Casimir inequalities for a spin-(½, ½, 3/2) Heisenberg strip with three sites, one triangle and one square per cell

Each cell n ∈ ℤ has spins aₙ, bₙ and cₙ of lengths ½, ½ and 3/2 (ħ = 1), and

H = Σₙ [aₙ·bₙ + aₙ·cₙ + bₙ·cₙ + aₙ·aₙ₊₁ + bₙ·bₙ₊₁].

Bound the ground-state energy per cell, e, in exact rationals by adding angular momenta.

Bounds and percentage ranges are rounded outwards (lower ends down, upper ends up), but a fraction's decimal after ≈ is rounded to the nearest. The gap and percentages come from the printed bounds.

Averaged over n, let x = ⟨aₙ·bₙ⟩, y = ⟨aₙ·cₙ + bₙ·cₙ⟩/2 and z = ⟨aₙ·aₙ₊₁ + bₙ·bₙ₊₁⟩/2, so that e = x + 2y + 2z. A block here is two groups of spins, with one coupling inside each and one between them. The pairs in a group of total length A add up to [A(A + 1) − Σs(s + 1)]/2, and groups of lengths A ≥ B have a scalar product in [−B(A + 1), AB]. A block's lowest level, averaged over its images under the lattice's symmetries, is a linear inequality on the means, and a linear program combines these.

Single bonds give x ≥ −3/4, y ≥ −5/4 and z ≥ −3/4, so e ≥ −3/4 − 5/2 − 3/2 = −19/4 = −4.75.

Blocks of three spins:
- With a₁ + b₁ of length 0 or 1, 2 c₁·(a₁ + b₁) + 5 a₁·b₁ is at least 0 − 15/4 = −15/4 or −5 + 5/4 = −15/4, so 5x + 4y ≥ −15/4 (the last optimum had −35/4).
- a₁·(c₁ + a₂) ≥ −½×(2 + 1), so y + z ≥ −3/2 (was −2).
- a₂·(a₁ + a₃) ≥ −½×(1 + 1), so z ≥ −1/2 (was −3/4).
Then e = (1/5)(5x + 4y) + (6/5)(y + z) + (4/5)z ≥ −3/4 − 9/5 − 2/5 = −59/20 = −2.95. An optimal point is x = 1/20, y = −1, z = −1/2.

Blocks of four spins:
- a₂·(a₁ + c₂ + a₃) ≥ −½×(5/2 + 1), so y + 2z ≥ −7/4 (was −2).
Then e = (1/5)(5x + 4y) + (2/5)(y + z) + (4/5)(y + 2z) ≥ −3/4 − 3/5 − 7/5 = −11/4 = −2.75. An optimal point is x = 1/4, y = −5/4, z = −1/4. Such blocks of five or six gain nothing in x, y and z alone.

All two-group blocks of up to six among seven consecutive spins (ordered a₁, b₁, c₁, a₂, …), with 10 unknowns, stay at −11/4.

From above, take products of blocks in which two groups at full length are coupled to their least total spin. The projection theorem gives the moments, and a bond between blocks has their product. Periods of 1, 2 and 3 cells were searched.
- Single spins, repeated every two cells: point a₁, b₁, c₂ up and c₁, a₂, b₂ down. Then x = 1/4, y = −3/4 and z = −1/4, so e ≤ −7/4 = −1.75.
- Pairs, repeated every two cells: couple c₁ with b₁ to total spin 1, pointing down, so that ⟨b₁·c₁⟩ = −5/4, ⟨cᶻ₁⟩ = −5/4 and ⟨bᶻ₁⟩ = 1/4; likewise c₂ with b₂, pointing up; point a₁ up and a₂ down. Then x = 1/8, y = (−2×5/4 − 2×5/8)/4 = −15/16 and z = (−2×1/4 − 2×1/16)/4 = −5/32, so e ≤ −33/16 = −2.0625.
- Up to five spins, repeated every two cells: couple c₁ with a₁ + b₁ (spin 1) to total spin ½, pointing up, so that, for example, ⟨a₁·c₁⟩ = −5/4, ⟨cᶻ₁⟩ = 5/6 and ⟨aᶻ₁⟩ = −1/6; likewise c₂ with a₂ + b₂, pointing down. Then x = 1/4, y = −5/4 and z = −1/36, so e ≤ −83/36 ≈ −2.3056.

Numerically, locally translation-invariant density matrices on 9 spins certify e ≥ −2.567 (2 s for the best cluster tried), and a matrix-product state of bond dimension 32 certifies e ≤ −2.534 (1 s). The gap between the rational bounds −11/4 and −83/36 is 0.444, about 18% of |e| ≈ 2.534. By the numerical bounds, the rational lower bound's own error is 41 to 49% of that gap.

The matrix-product state has x = 0.223, y = −1.148 and z = −0.231 (uncertified). Its excess over −11/4 is the sum of each inequality's slack times its multiplier:

inequality | slack | multiplier | product
5x + 4y ≥ −15/4 | 0.273 | 1/5 | 0.055
y + z ≥ −3/2 | 0.121 | 2/5 | 0.048
y + 2z ≥ −7/4 | 0.140 | 4/5 | 0.112

These products, from the rounded means, add up to 0.215.

With coupling J on the z bonds, e = x + 2y + 2Jz. The inequalities above give:

J | optimal x, y, z | e ≥
0 to 6/5 | 1/4, −5/4, −1/4 | −9/4 − (1/2)J
6/5 to 4 | −3/20, −3/4, −1/2 | −33/20 − J